A correlation in the Ising ferromagnet on a two-dimensional net with coordination 3 and 5

The infinite net has sites A, B, C and D in each cell (x,y). The bonds are A–B(−1,0), A–C, A–C(0,−1), B–B(0,1), B–D, B–D(0,−1), C–D, D–D(0,1) and their translates, where a bare letter means cell 0. Each site has a spin + or −, and δᵢⱼ is 1 for equal spins and 0 otherwise. The Boltzmann weight has a factor (5/3)^δᵢⱼ for each bond. Up to a shift of the energy's zero, that is H = −ΣJσᵢσⱼ with βJ = 0.255. Bound ⟨δᵢⱼ⟩ on sites B and D, averaged over the lattice's symmetries, in any periodic Gibbs state.

Bounds are rounded outwards (lower ones down, upper ones up), and the gaps between them come from the printed numbers.

Averaging over lattice symmetries and reversing all spins keeps a state Gibbs. In a Gibbs state any finite set of free sites has Boltzmann probabilities given its boundary (the Dobrushin–Lanford–Ruelle equations), but the boundary's distribution is unknown. So any quantity's average lies between its least and greatest conditional mean, and terms that average to zero by symmetry may be added to it first. The tables give these conditional means, with one boundary state for each distinct row of means, and in each ⟨X⟩ is the wanted average.

Let site 0 = B be free, with the boundary 1 = A(1,0), 2 = B(0,1), 3 = B(0,−1), 4 = D, 5 = D(0,−1). Take X = (δ₀₄ + δ₀₅)/2, Y = (δ₂₄ + δ₃₅)/2, V = (δ₀₂ + δ₀₃)/2 and W = δ₄₅. By symmetry ⟨X⟩ = ⟨Y⟩ and ⟨V⟩ = ⟨W⟩.
boundary | odds +:− | X | Y | V | W | X + (5/7)(X − Y) + (4/7)(V − W) | X + (1/2)(X − Y) + (1/4)(V − W)
+++++ | 3125:243 | 0.928 | 1 | 0.928 | 1 | 0.835 | 0.874
++++− | 125:27 | 1/2 | 1/2 | 125/152 | 0 | 0.970 | 0.706
+++−− | 5:3 | 3/8 | 0 | 5/8 | 1 | 3/7 | 0.469
++−++ | 125:27 | 125/152 | 1/2 | 1/2 | 1 | 0.767 | 0.859
++−+− | 5:3 | 1/2 | 1 | 1/2 | 0 | 3/7 | 0.375
++−−+ | 5:3 | 1/2 | 0 | 1/2 | 0 | 1.143 | 7/8
++−−− | 3:5 | 5/8 | 1/2 | 1/2 | 1 | 3/7 | 0.563
+−−++ | 5:3 | 5/8 | 0 | 3/8 | 1 | 0.714 | 0.781
+−−+− | 3:5 | 1/2 | 1/2 | 5/8 | 0 | 0.857 | 0.656
+−−−− | 27:125 | 125/152 | 1 | 125/152 | 1 | 0.594 | 0.689
X + (5/7)(X − Y) + (4/7)(V − W) is least at +++−−, ++−+− and ++−−−, so ⟨X⟩ ≥ 3/7. X + (1/2)(X − Y) + (1/4)(V − W) is greatest at ++−−+, so ⟨X⟩ ≤ 7/8.

Let sites 0 = D(0,−1) and 1 = B be free, with the boundary 2 = B(0,−1), 3 = C(0,−1), 4 = D, 5 = D(0,−2), 6 = A(1,0), 7 = B(0,1). Take X = δ₀₁, Y = (δ₀₇ + δ₁₅)/2, V = δ₂₄ and W = (δ₀₂ + δ₁₄)/2. By symmetry ⟨Y⟩ = ⟨V⟩ and ⟨X⟩ = ⟨W⟩.
boundary | odds ++:+−:−+:−− | X | Y | V | W | X + (1/9)(Y − V) | X − (2/13)(Y − V) + (X − W)
++++++ | 390625:30375:30375:6561 | 0.86734 | 0.91934 | 1 | 0.91934 | 0.858 | 0.82775
+++++− | 15625:3375:1215:729 | 481/616 | 0.448 | 1 | 160/187 | 0.720 | 0.791
++++−+ | 15625:3375:1215:729 | 481/616 | 160/187 | 1 | 160/187 | 0.765 | 0.728
++++−− | 3125:1875:243:405 | 5/8 | 251/706 | 1 | 523/706 | 0.553 | 0.608
+++−+− | 625:135:135:81 | 353/488 | 27/122 | 1 | 95/122 | 0.637 | 0.788
+++−−+ | 625:135:135:81 | 353/488 | 1/2 | 1 | 95/122 | 0.668 | 0.745
+++−−− | 125:75:27:45 | 5/8 | 6/17 | 1 | 11/17 | 0.553 | 0.702
++−+++ | 625:135:135:81 | 353/488 | 95/122 | 0 | 1/2 | 0.810 | 0.827
++−++− | 125:75:27:45 | 5/8 | 7/17 | 0 | 10/17 | 0.671 | 0.598
++−+−+ | 125:75:27:45 | 5/8 | 11/17 | 0 | 10/17 | 0.697 | 0.562
++−+−− | 375:625:81:375 | 375/728 | 57/182 | 0 | 125/182 | 1201/2184 | 0.295
++−−++ | 125:27:75:45 | 5/8 | 7/17 | 0 | 7/17 | 0.671 | 0.775
++−−+− | 5:3:3:5 | 5/8 | 1/2 | 0 | 1/2 | 0.681 | 0.673
+−++−+ | 625:135:135:81 | 353/488 | 95/122 | 1 | 95/122 | 0.699 | 0.702
+−++−− | 125:75:27:45 | 5/8 | 7/17 | 1 | 11/17 | 0.560 | 0.693
+−+−−− | 5:3:3:5 | 5/8 | 1/2 | 1 | 1/2 | 0.569 | 0.827
+−−+++ | 125:27:75:45 | 5/8 | 11/17 | 0 | 7/17 | 0.697 | 0.739
+−−−++ | 375:81:625:375 | 375/728 | 57/182 | 0 | 57/182 | 1201/2184 | 0.669
X + (1/9)(Y − V) is least at ++−+−− and +−−−++, so ⟨X⟩ ≥ 1201/2184. X − (2/13)(Y − V) + (X − W) is greatest at ++++++, so ⟨X⟩ ≤ 0.8278.

Let sites 0 = B, 1 = D and 2 = B(0,1) be free, with the boundary 3 = A(1,0), 4 = B(0,−1), 5 = D(0,−1), 6 = C, 7 = D(0,1), 8 = A(1,1), 9 = B(0,2). Take X = (δ₀₁ + δ₁₂)/2, Y = (δ₀₅ + δ₂₇)/2, V = (δ₃₄ + δ₈₉)/2 and W = (δ₅₆ + δ₆₇)/2. By symmetry ⟨X⟩ = ⟨Y⟩ and ⟨V⟩ = ⟨W⟩.
boundary | X | Y | V | W | X + (2/9)(X − Y) + (1/16)(V − W) | X + (13/20)(X − Y) − (1/37)(V − W)
+++++++ | 0.853826 | 0.906141 | 1 | 1 | 0.842 | 0.81982
++++++− | 0.7993 | 0.8322 | 1/2 | 1 | 0.761 | 0.791
+++++−− | 0.706 | 0.706 | 1 | 1 | 0.706 | 0.706
++++−++ | 641/884 | 124/221 | 1 | 1/2 | 0.793 | 0.818
++++−+− | 101/152 | 25/38 | 1/2 | 1/2 | 0.666 | 0.669
++++−−− | 0.603 | 0.756 | 1 | 1/2 | 0.600 | 0.490
+++−+++ | 0.763 | 0.888 | 1 | 0 | 0.798 | 0.655
+++−++− | 641/884 | 109/136 | 1/2 | 0 | 0.739 | 0.662
+++−+−− | 101/152 | 101/152 | 1 | 0 | 0.727 | 0.637
+++−−++ | 0.6076 | 184/323 | 1 | 1/2 | 0.647 | 0.619
+++−−+− | 489/808 | 135/202 | 1/2 | 1/2 | 1433/2424 | 0.564
++−+++− | 61/88 | 1/2 | 1/2 | 1/2 | 0.736 | 0.819
++−++−− | 11/17 | 7/17 | 1 | 1/2 | 0.731 | 0.786
++−+−++ | 5/8 | 3/8 | 1 | 0 | 0.743 | 0.760
++−+−+− | 11/17 | 73/136 | 1/2 | 0 | 0.703 | 0.705
++−−++− | 5/8 | 1/2 | 1/2 | 1/2 | 0.653 | 0.706
++−−−++ | 455/808 | 353/808 | 1 | 1 | 1433/2424 | 0.645
++−−−+− | 11/17 | 0.5948 | 1/2 | 1 | 0.627 | 0.695
+−++++− | 77/104 | 77/104 | 0 | 1 | 0.678 | 0.767
+−++−+− | 11/17 | 10/17 | 0 | 1/2 | 0.629 | 0.699
+−+−++− | 61/88 | 61/88 | 0 | 0 | 0.693 | 0.693
X + (2/9)(X − Y) + (1/16)(V − W) is least at +++−−+− and ++−−−++, so ⟨X⟩ ≥ 1433/2424. X + (13/20)(X − Y) − (1/37)(V − W) is greatest at +++++++, so ⟨X⟩ ≤ 0.8199.

Using every such identity gives a linear program for the boundary states' probabilities. Each row below adds one set of free sites, which replaces any that it contains. Gaps are relative to |⟨δᵢⱼ⟩ − 1/2|, the distance from random states, which is 0.198 at the Monte Carlo estimate ⟨δᵢⱼ⟩ ≈ 0.698.
region added | unknowns | ⟨δᵢⱼ⟩ ≥ | ⟨δᵢⱼ⟩ ≤ | gap | time
each single site | 13 | 0.428 | 0.859 | 218% | 0.01 s
C(0,−1), A | 16 | 0.436 | 0.830 | 199% | 0.01 s
D(0,−1), B | 26 | 0.591 | 0.781 | 96% | 0.01 s
B(−1,0), A | 46 | 0.595 | 0.779 | 93% | 0.02 s
A, C, A(0,1) | 50 | 0.602 | 0.777 | 88% | 0.03 s
B, D, B(0,1) | 66 | 0.618 | 0.766 | 75% | 0.03 s
C(0,−1), A, C, A(0,1) | 76 | 0.620 | 0.765 | 73% | 0.03 s
A, C, A(0,1), C(0,1), A(0,2) | 92 | 0.622 | 0.763 | 71% | 0.04 s
B(−1,0), D(−1,0), A, C, B(−1,1), A(0,1) | 108 | 0.635 | 0.751 | 59% | 0.06 s
D(−1,−1), B(−1,0), D(−1,0), A, C, B(−1,1), A(0,1) | 292 | 0.662 | 0.733 | 36% | 0.7 s

In row 9, the range is [0.614, 0.825] from one region and its own symmetries alone, the same with identities between single sites and [0.635, 0.753] with those between pairs. The largest shifts, in total variation, that each neighbour alone can cause in a site's distribution sum to as much as 5×1/4 = 1.25, so Dobrushin's criterion does not apply. With the weight (5/3)^(δᵢⱼ) changed to w^(δᵢⱼ), row 9 gives [0.548, 0.561] at w = 6/5, [0.578, 0.611] at w = 4/3, [0.705, 0.958] at w = 5/2 and [0.742, 0.998] at w = 4.